³⁵Cl in the d5/2–s1/2–d3/2 shell model with pairing and quadrupole forces

³⁵Cl is modelled as nine protons and ten neutrons outside an inert ¹⁶O core, in the finite basis of the orbits 0d5/2, 1s1/2 and 0d3/2 at ε = 0, 0.9 and 5.1 MeV. They interact only through isovector pairing of time-reversed states, with G = 0.8 MeV (so that a J = 0 pair in one orbit gains (j + ½)G), and the force −0.4 MeV·(r₁r₂/b²)² P₂(cos θ₁₂) between distinct nucleons, for oscillator orbitals of length b. Bound the ground-state energy E, the lowest of 1,935 levels.

Bounds are rounded outwards (lower ones down, upper ones up). Gaps come from the printed numbers, and each set of other percentages is rounded to sum to 100%, counting any unlisted rest.

Diagonal elements of the interaction V, in MeV:
d5/2–d5/2, J = 0…5: −3.52, −0.74, −0.11, 0.46, 0.56, −0.40
d5/2–s1/2, J = 2, 3: 0.16, −0.80 (T = 0) and −0.16, 0.80 (T = 1)
d5/2–d3/2, J = 1…4: −0.87, 0.30, 0.43, −0.40 (T = 0) and −0.70, −0.08, 0.80, −0.16 (T = 1)
s1/2–s1/2, J = 0, 1: −0.80, 0
s1/2–d3/2, J = 1, 2: −0.80, −0.16 (T = 0) and 0.80, 0.16 (T = 1)
d3/2–d3/2, J = 0…3: −2.58, −0.20, 0.59, −0.20
Between J = 0 pairs in d5/2, s1/2, d3/2, V ≈ [−3.52, −2.77, −2.30; −2.77, −0.80, −2.26; −2.30, −2.26, −2.58].

Average over all determinants of protons (d5/2)⁶ (s1/2)² (d3/2)¹, neutrons (d5/2)⁶ (s1/2)² (d3/2)². Pair counts times means of the unrounded V, isospin 0 then 1, are 21·(−0.160) + 45·0.064 for d5/2–d5/2, 12·(−0.400) + 36·0.400 for d5/2–s1/2, 9·(−0.070) + 27·0.070 for d5/2–d3/2, 3·0 + 3·(−0.800) for s1/2–s1/2, 3·(−0.400) + 9·0.400 for s1/2–d3/2 and 1.25·(−0.196) + 1.75·0.060 for d3/2–d3/2. With Σε = 18.9, this centroid, which E can't exceed, is about 29.14.

H is the sum over 171 pairs of V + (ε₁ + ε₂)/18, whose lowest eigenvalues, with their (J, T), are at least −7.165 (0, 1), −2.445 (1, 0), −1.777 (3, 0) and −1.677 (2, 1). So E ≥ 171·(−7.165) ≥ −1225.22. By Sasaki's bound one pair state holds at most (19 − 1)/2 = 9 pairs, so filling the multiplets gives E ≥ 27·(−7.165) + 27·(−2.445) + 63·(−1.777) + 54·(−1.677) ≥ −461.98.

Minimizing ⟨H⟩ over two-body density matrices that obey necessary conditions gives a lower bound. Coupled to good angular momentum, the matrix has 63 entries, with ⟨T²⟩ ≥ 3/4. D, Q and G require ⟨O†O⟩ ≥ 0 for O = aa, a†a† and a†a, and T1 and T2 require ⟨O†O + OO†⟩ ≥ 0 for a†a†a† and a†a†a, in blocks labelled by the rank and isospin of O. Where a row's optimum clearly violates a block not yet imposed, one is named.
conditions | blocks, largest size | E ≥ | gap | violated eigenvalue | time
D | 10, 5 | −1225.16 | 15618% | G(1, 0): −19 | 30 ms
DQ | 20, 5 | −31.37 | 658% | G(1, 0): −0.86 | 50 ms
DG | 22, 8 | 0.88 | 254% | Q(1, 0): −0.22 | 80 ms
DQG | 32, 8 | 13.93 | 91% | T2(1/2, 1/2): −0.086 | 80 ms
+T1 | 45, 22 | 13.93 | 91% | T2(1/2, 1/2): −0.086 | 0.2 s
+T2 | 60, 66 | 16.76 | 55% | – | 1 s
From above, Hartree–Fock (0.3 s) gives 25.84 and diagonalization (1,935 states, 0.4 s) gives 21.16. So 16.76 ≤ E ≤ 21.16 MeV, with the lower bound from the +T2 row, whose own certificate isn't printed. Gaps to that upper bound are shares of 7.98 MeV, the trial state's gain below the centroid.

In the trial state, the DQG certificate's squares make up its gap of 7.23 MeV (G 73%, Q 27%). Of its 12 G blocks, these matter most. Listed, from unrounded values, are the lowest eigenvalue at the DQ optimum, the MeV lost if the block is dropped, its squares' value in the trial state, and the main transitions in its leading square.
block | eigenvalue | loss | value | transitions
(1, 0) | −0.86 | 5.5 | 2.06 | 77% d5/2→d5/2, 15% d3/2→d3/2, 6% s1/2→s1/2
(3, 0) | −0.86 | 1.2 | 1.40 | 54% d3/2→d5/2, 27% d3/2→d3/2, 13% d5/2→d3/2
(2, 0) | −0.85 | 0.88 | 0.84 | 67% d3/2→d5/2, 14% d5/2→d3/2, 6% s1/2→d5/2
(1, 1) | −0.10 | 0.18 | 0.56 | 59% d3/2→d5/2, 18% s1/2→s1/2, 13% d5/2→d5/2
(4, 0) | −0.57 | 0.073 | 0.29 | 82% d3/2→d5/2, 18% d5/2→d3/2
(5, 0) | −0.40 | 0.028 | 0.10 | 100% d5/2→d5/2

The orbits' occupations (uncertified), and the number of pairs in the fullest J = 0 isotriplet, with I the total spin:
optimum | d5/2 | s1/2 | d3/2 | pairs | ⟨I²⟩
DQ | 10.42 | 2.87 | 5.71 | 11.60 | −69.8
DQG | 10.99 | 2.91 | 5.10 | 4.03 | 0.0
+T1 | 10.99 | 2.91 | 5.10 | 4.03 | 0.0
+T2 | 11.17 | 3.17 | 4.66 | 3.66 | 0.4
Hartree–Fock | 11.70 | 3.34 | 3.96 | 2.85 | 11.2
diagonalization | 11.52 | 3.23 | 4.25 | 3.20 | 3.8
The +T2 optimum is still no state, as an odd number of nucleons has ⟨I²⟩ ≥ 3/4.

The lowest level of each of these spins, with the same H, has these two lower bounds and upper bound:
I | DQG | +T2 | E ≤
1/2 | 14.06 | 16.79 | 21.57
3/2 | 14.59 | 17.38 | 21.16
5/2 | 15.54 | 18.49 | 22.59
7/2 | 16.98 | 20.14 | 26.08
9/2 | 18.94 | 22.37 | 26.83
11/2 | 21.46 | 25.16 | 31.42
13/2 | 24.63 | 28.52 | 32.15
These figures can't order I = 1/2, 5/2 or 7/2 against I = 3/2. Above the I = 3/2 level, I = 9/2 lies at 1.21 to 9.45, I = 11/2 lies at 4.00 to 14.04 and I = 13/2 lies at 7.36 to 14.77 MeV.